Covering a molecule with small reduced density matrices: 10 electrons in 8 orbitals of dichlorocarbene with its Cl1–C and C–Cl3 bonds stretched to 4.05 Å

Dichlorocarbene (CCl₂, SMILES Cl[C]Cl, with its heavy atoms numbered from the left), with its Cl1–C and C–Cl3 bonds stretched from 1.67 to 4.05 Å. We keep 10 electrons in 8 atom-centred combinations of RHF/cc-pVDZ orbitals, and freeze the other 30. They are 1 = s(C), 2 = px(Cl1), 3 = px(Cl3), 4 = p(Cl1→C), 5 = p(C→Cl1), 6 = p(C→Cl3), 7 = p(Cl3→C), 8 = px(C).

H = Σ h_pq E_pq + ½ Σ (pq|rs)(E_pq E_rs − δ_qr E_ps), where E_pq = a_p†a_q + b_p†b_q, and a and b annihilate up and down electrons. Our bounds are for this finite model, defined by these rounded integrals, with h_pq = h_qp, (pq|rs) = (qp|rs) = (rs|pq) and all others zero. All energies are in millihartree.
h11 = −3095, h22 = −2233, h33 = −2233, h44 = −2252, h55 = −2727, h66 = −2727, h77 = −2252, h88 = −2738, h14 = 1, h15 = −48, h16 = −48, h17 = 1, h28 = −1, h38 = −1, h45 = 26, h56 = 3, h67 = 26
(11|11) = 601, (11|22) = 128, (11|33) = 128, (11|44) = 137, (11|55) = 571, (11|66) = 571, (11|77) = 137, (11|88) = 583, (22|22) = 528, (22|33) = 78, (22|44) = 462, (22|55) = 133, (22|66) = 127, (22|77) = 79, (22|88) = 128, (33|33) = 528, (33|44) = 79, (33|55) = 127, (33|66) = 133, (33|77) = 462, (33|88) = 128, (44|44) = 511, (44|55) = 143, (44|66) = 135, (44|77) = 81, (44|88) = 136, (55|55) = 586, (55|66) = 526, (55|77) = 135, (55|88) = 537, (66|66) = 586, (66|77) = 143, (66|88) = 537, (77|77) = 511, (77|88) = 136, (88|88) = 610
(15|15) = 117, (16|16) = 117, (18|18) = 120, (24|24) = 29, (37|37) = 29, (45|45) = 1, (56|56) = 30, (58|58) = 30, (67|67) = 1, (68|68) = 30
(11|14) = −1, (11|15) = −6, (11|16) = −6, (11|17) = −1, (11|45) = −10, (11|46) = 1, (11|57) = 1, (11|67) = −10, (22|14) = −1, (22|15) = 14, (22|16) = −3, (22|28) = −1, (22|45) = −4, (22|56) = −1, (33|15) = −3, (33|16) = 14, (33|17) = −1, (33|38) = −1, (33|56) = −1, (33|67) = −4, (44|14) = −1, (44|15) = 17, (44|16) = −3, (44|45) = −4, (44|56) = −1, (55|15) = 7, (55|16) = 1, (55|17) = −1, (55|45) = −9, (55|46) = 1, (55|57) = 1, (55|67) = −8, (66|14) = −1, (66|15) = 1, (66|16) = 7, (66|45) = −8, (66|46) = 1, (66|57) = 1, (66|67) = −9, (77|15) = −3, (77|16) = 17, (77|17) = −1, (77|56) = −1, (77|67) = −4, (88|14) = −1, (88|15) = 1, (88|16) = 1, (88|17) = −1, (88|45) = −9, (88|46) = 1, (88|57) = 1, (88|67) = −9
(14|15) = −3, (15|45) = 1, (15|56) = 2, (16|17) = −3, (16|56) = 2, (16|67) = 1, (18|24) = 1, (18|37) = 1, (18|48) = −1, (18|58) = 2, (18|68) = 2, (18|78) = −1, (46|56) = −1, (48|58) = −1, (56|57) = −1, (68|78) = −1

We want to raise a lower bound on the energy E of the lowest singlet by treating small clusters of orbitals exactly. Which clusters should they be, and how much does it matter that they agree where they overlap? The variational 2-RDM (two-electron reduced density matrix) lower bound, or bootstrap, is a semidefinite program. Its unknowns are the one- and two-body moments (expectation values), and it minimizes ⟨H⟩ under conditions that the true state meets. The moments that it finds, the minimizer, need not be those of any state. They can be taken real, and averaged over spin rotations and the changes of orbitals' signs that leave H unchanged. We start with the sum rules ⟨N⟩ = 10, ⟨E_pq N⟩ = 10⟨E_pq⟩ and ⟨S²⟩ = 0, and with ⟨O†O⟩ ≥ 0 for every O that removes two electrons (the P condition), adds two (Q) or moves one (G). At each step we try several further conditions, and keep the cheapest that gains at least nine tenths as much as the best.

For orbital 1, say, n1 = E11, m1 = 2 − n1, q1 = n1 − 1, S1 is its spin, and z1 and s1 project on zero and single occupation. A configuration lists the number of electrons in each orbital. The upper bound comes from a trial state, here the lowest singlet eigenvector, at −15231.363. Its main configurations, with their weights rounded down, are 22211110 96.2%, 02211112 2.2%, 22220110 0.38%, 22211020 0.38%, 22211200 0.09%, 22202110 0.09%. Numbers are computed in floating point unless they are called proved. Proved bounds are rounded outwards. Unproved energies and gains can be off by 1 in their last digit, as we round them so that they add up. Working uses the printed numbers, an expectation value given without working uses the unrounded moments, and a 0 may be a small number rounded.

Step 1. P, Q and G give −15240.289, which leaves a gap of 8.926. We show a few of the moments, rounded, in units of 10⁻⁴. We mostly pick ones that differ a lot from the trial state's, or that a test below depends on.
moment | meaning | trial state | minimizer
s5 | p(C→Cl1) singly occupied | 9926 | 8743
s6 | p(C→Cl3) singly occupied | 9926 | 8743
z1 | s(C) empty | 235 | 416
S1·S5 | spin correlation of s(C) and p(C→Cl1) | 2 | 199
S1·S6 | spin correlation of s(C) and p(C→Cl3) | 2 | 199
E51² | a pair from s(C) to p(C→Cl1) | −17 | −378
E61² | a pair from s(C) to p(C→Cl3) | −17 | −378
Against the trial state, the minimizer changes the terms of H that move no electrons by +11.05. Among the others, it saves most on moving a pair from s(C) to p(C→Cl1) (−4.22), then a pair from s(C) to p(C→Cl3) (−4.22), then a pair from s(C) to px(C) (−4.07).

Erdahl's T1 condition is ⟨O†O + OO†⟩ ≥ 0 for any sum O of products of three annihilators. The three-body terms cancel. T2 is like T1, but for products of a creator followed by two annihilators. The negative eigenvalues of the whole T1 matrix, over spin orbitals, add up to −17700 in those units, with most weight on products of the orbitals 456 (7%), 567 (7%), 158 (6%) and 168 (6%). Those of T2 add up to −67087, led by 5†47 (3%), 6†47 (3%), 4†56 (3%) and 7†56 (3%).

To find the numbered tests, we scan thousands of simple inequalities at the minimizer, and pick a few that it breaks, favouring short ones with a large estimated gain.

(1) An odd number of electrons in p(C→Cl1) leaves a net spin. With Y = q5 and T = 2 S1 − S5, Y + 2Tz is odd, so its square is at least 1, and averaging over rotations gives 3Y² + 4T² ≥ 3.
⟨Y²⟩ = ⟨1 − s5⟩ = 10000 − 8743 = 1257
⟨T²⟩ = ⟨3 s1 + ¾ s5 − 4 S1·S5⟩ = 3(36) + ¾(8743) − 4(199) ≈ 5869
⟨3Y² + 4T² − 3⟩ = 3(1257) + 4(5869) − 30000 = −2753, which is impossible. The trial state gives 204.

(2) The spin of p(C→Cl3) can couple to s(C) only while that holds one electron, and S1·S6 is −¾ in a singlet and ¼ in a triplet. So S1·S6 ≤ ¼ s1.
⟨¼ s1 − S1·S6⟩ = ¼(36) − 199 = −190, which is impossible. The trial state gives 3.1.

We can ask that a few orbitals have a positive reduced density matrix, with only the electron numbers and spins that the other orbitals can complete. Its higher moments are new unknowns, shared with any other condition on those orbitals.
A condition's cost is its number of Lagrange multipliers: one for an equation or inequality, and r(r + 1)/2 for each spin block with r rows, which makes 6304 for P, Q and G. Its least eigenvalue is that of its matrix at the current minimizer, in the moments' units, with a row for each distinct product of operators. Its gain is the rise in the bound when we add it and solve again. A density matrix has a row for each allowed state. Higher moments are chosen to make the least eigenvalue as large as possible, even where kept conditions share them.
We rank the small sets of orbitals by an estimate of their gain, and try the leading ones and a few others.
condition | cost | least eigenvalue | gain
density matrix of {1,5} | 15 | −96 | 2.314
density matrix of {1,6} | 15 | −96 | 2.314
density matrix of {1,3,5} | 105 | −24 | 2.340
density matrix of {1,5,6} | 105 | −25 | 4.255
density matrix of {1,5,7} | 105 | −24 | 2.458
density matrix of {1,5,8} | 105 | −24 | 2.702
We keep the density matrix of {1,5,6}, and the gap falls to 4.671.

T2′ extends T2 by letting each of its two squares add its own single annihilators, on any of the same orbitals, to O. Braces limit O to some orbitals. Doublet or quartet limits O to that spin. Occupation probabilities are only the diagonal of a density matrix: each pattern of up and down electrons on the orbitals gets a nonnegative probability. Three-positivity is ⟨O†O⟩ ≥ 0 for every O with terms of degree one and three, with the three-body moments as new unknowns.
How much of that density matrix was needed? Each of these follows from it, and is tried in its place.
condition | cost | least eigenvalue | gain | part of its gain
occupation probabilities of {1,5,6} | 36 | −7.1 | 2.886 | 68%
T1 on {1,5,6} | 37 | −12 | 0.003 | under 1%
quartet T2 on {1,5,6} | 45 | 126 | 0.000 | 0%
density matrices of {1,5}, {1,6} and {5,6} | 45 | −96 | 4.023 | 95%
T2′ on {1,5,6} | 606 | −281 | 4.111 | 97%
T1 on {1,5,6} plus T2′ on {1,5,6} | 643 | – | 4.207 | 99%
three-positivity on {1,5,6} | 1094 | −153 | 4.209 | 99%

Step 2.
moment | meaning | trial state | minimizer
n8 | electrons in px(C) | 485 | 2495
m3q7 | holes in px(Cl3) times excess electrons in p(Cl3→C) | 10 | 449
S1·S8 | spin correlation of s(C) and px(C) | 0 | 52
S4·S8 | spin correlation of p(Cl1→C) and px(C) | −4 | −863
E51² | a pair from s(C) to p(C→Cl1) | −17 | −471

(3) X = q4 + q7 − m3, the electrons in px(Cl3), p(Cl1→C) and p(Cl3→C) less 4, takes integer values, so X² ≥ X.
⟨X⟩ = ⟨q4 + q7 − m3⟩ = 706 + 706 − 450 = 962
⟨X²⟩ = ⟨2 + m3 + 2 z3 − s4 − s7 − 2 m3q4 − 2 m3q7 + 2 q4q7⟩ = 20000 + 450 + 2(0) − 9289 − 9289 − 2(186) − 2(449) + 2(64) = 730
⟨½X(X − 1)⟩ = ½(730) − ½(962) = −116, which is impossible. The trial state gives 20.4.

(4) The spin of px(C) can couple to s(C) only while that holds one electron. So S1·S8 ≤ ¼ s1.
⟨¼ s1 − S1·S8⟩ = ¼(25) − 52 ≈ −46, which is impossible. The trial state gives 4.9.

An independent density matrix keeps its higher moments to itself, which matters only if it has two or more orbitals in common with another.
condition | cost | least eigenvalue | gain if independent | gain
density matrix of {1,8} | 15 | −23 | – | 0.342
density matrix of {1,4,8} | 105 | −6.2 | – | 0.413
density matrix of {1,6,7} | 105 | −14 | 0.486 | 0.494
density matrix of {1,7,8} | 105 | −6.2 | – | 0.413
density matrix of {2,4,5} | 105 | −9.0 | – | 0.062
density matrix of {3,4,7} | 105 | −1.0 | – | 0.152
We keep the density matrix of {1,6,7}, and the gap falls to 4.177.

Step 3.
moment | meaning | trial state | minimizer
n8 | electrons in px(C) | 485 | 2118
q7 | excess electrons in p(Cl3→C) | 45 | 821
s5 | p(C→Cl1) singly occupied | 9926 | 8560
m2q4 | holes in px(Cl1) times excess electrons in p(Cl1→C) | 10 | 441
E51² | a pair from s(C) to p(C→Cl1) | −17 | −446

The negative eigenvalues of T1 add up to −13324, led by 158 (9%), 456 (8%), 168 (8%) and 467 (5%). Those of T2 add up to −45829, led by 5†47 (3%), 4†56 (3%), 6†45 (3%) and 7†56 (3%).

(5) X = q4 + q7 − m2, the electrons in px(Cl1), p(Cl1→C) and p(Cl3→C) less 4, takes integer values, so X² ≥ X.
⟨X⟩ = ⟨q4 + q7 − m2⟩ = 693 + 821 − 442 = 1072
⟨X²⟩ = ⟨2 + m2 + 2 z2 − s4 − s7 − 2 m2q4 − 2 m2q7 + 2 q4q7⟩ = 20000 + 442 + 2(0) − 9303 − 9174 − 2(441) − 2(60) + 2(−46) = 871
⟨½X(X − 1)⟩ = ½(871) − ½(1072) = −100.5, which is impossible. The trial state gives 20.4.

condition | cost | least eigenvalue | gain if independent | gain
density matrix of {1,4,5} | 105 | −16 | 0.562 | 0.573
density matrix of {1,4,8} | 105 | −5.1 | – | 0.326
density matrix of {1,5,8} | 105 | −7.0 | 0.343 | 0.351
density matrix of {1,6,8} | 105 | −4.9 | 0.320 | 0.327
density matrix of {1,7,8} | 105 | −4.9 | 0.299 | 0.302
density matrix of {2,4,7} | 105 | −1.3 | – | 0.118
density matrix of {2,5,6} | 105 | 0 | 0.000 | 0.000
We keep the density matrix of {1,4,5}, and the gap falls to 3.604.

Step 4.
moment | meaning | trial state | minimizer
n8 | electrons in px(C) | 485 | 1846
s5 | p(C→Cl1) singly occupied | 9926 | 8927
z1 | s(C) empty | 235 | 279
S1·S8 | spin correlation of s(C) and px(C) | 0 | 37
E51² | a pair from s(C) to p(C→Cl1) | −17 | −347
Against the trial state, the minimizer changes the terms of H that move no electrons by +7.35. Among the others, it saves most on moving a pair from s(C) to p(C→Cl1) (−3.87), then a pair from s(C) to p(C→Cl3) (−3.87), then an electron from p(Cl1→C) to p(C→Cl1) (−2.30).

(6) W = 2 S1·S7 − 3 S1·S8 vanishes unless s(C) has an unpaired electron. If only orbital 7 has one too, W ≥ −3/2, and if only 8 has, W ≥ −¾. If both have, W is −¼ in the quartet and ¼ ± ½√19 in the doublets. So, rounding down, W ≥ −2 s1.
⟨2 s1 + 2 S1·S7 − 3 S1·S8⟩ = 2(22) + 2(−6) − 3(37) = −79, which is impossible. The trial state gives 21.

condition | cost | least eigenvalue | gain if independent | gain
density matrix of {1,5,8} | 105 | −5.7 | 0.280 | 0.283
density matrix of {1,6,8} | 105 | −5.7 | 0.280 | 0.283
density matrix of {1,7,8} | 105 | −4.3 | 0.273 | 0.276
density matrix of {4,5,8} | 105 | −1.5 | 0.011 | 0.011
We keep the density matrix of {1,5,8}, and the gap falls to 3.321.

In one more step we solve with 6 conditions, but the one that we would keep narrows the gap by only 3%. We stop without it.

These four additions cost 420. Leaving out each addition in turn would lose 0.215, 0.529, 0.505 and 0.283. For comparison, P, Q and G would leave 7.718 with all of T1 at a cost of 15792, or 0.181 with all of T2′ at a cost of 164856.

For the conditions that we kept, the Lagrange multipliers write H as a constant plus terms with nonnegative expectation values (a sum-of-squares certificate, too long to print). Rounding them and the trial state, checking in exact arithmetic and rounding the result outwards proves −15234.685 ≤ E ≤ −15231.363.
Evaluating the certificate in the trial state shows where the remaining gap is, rounded so as to add up: 0.104 in P, 0.350 in Q, 2.711 in G, 0.037 in the density matrix of {1,5,6}, 0.043 in the density matrix of {1,6,7}, 0.038 in the density matrix of {1,4,5} and 0.038 in the density matrix of {1,5,8}.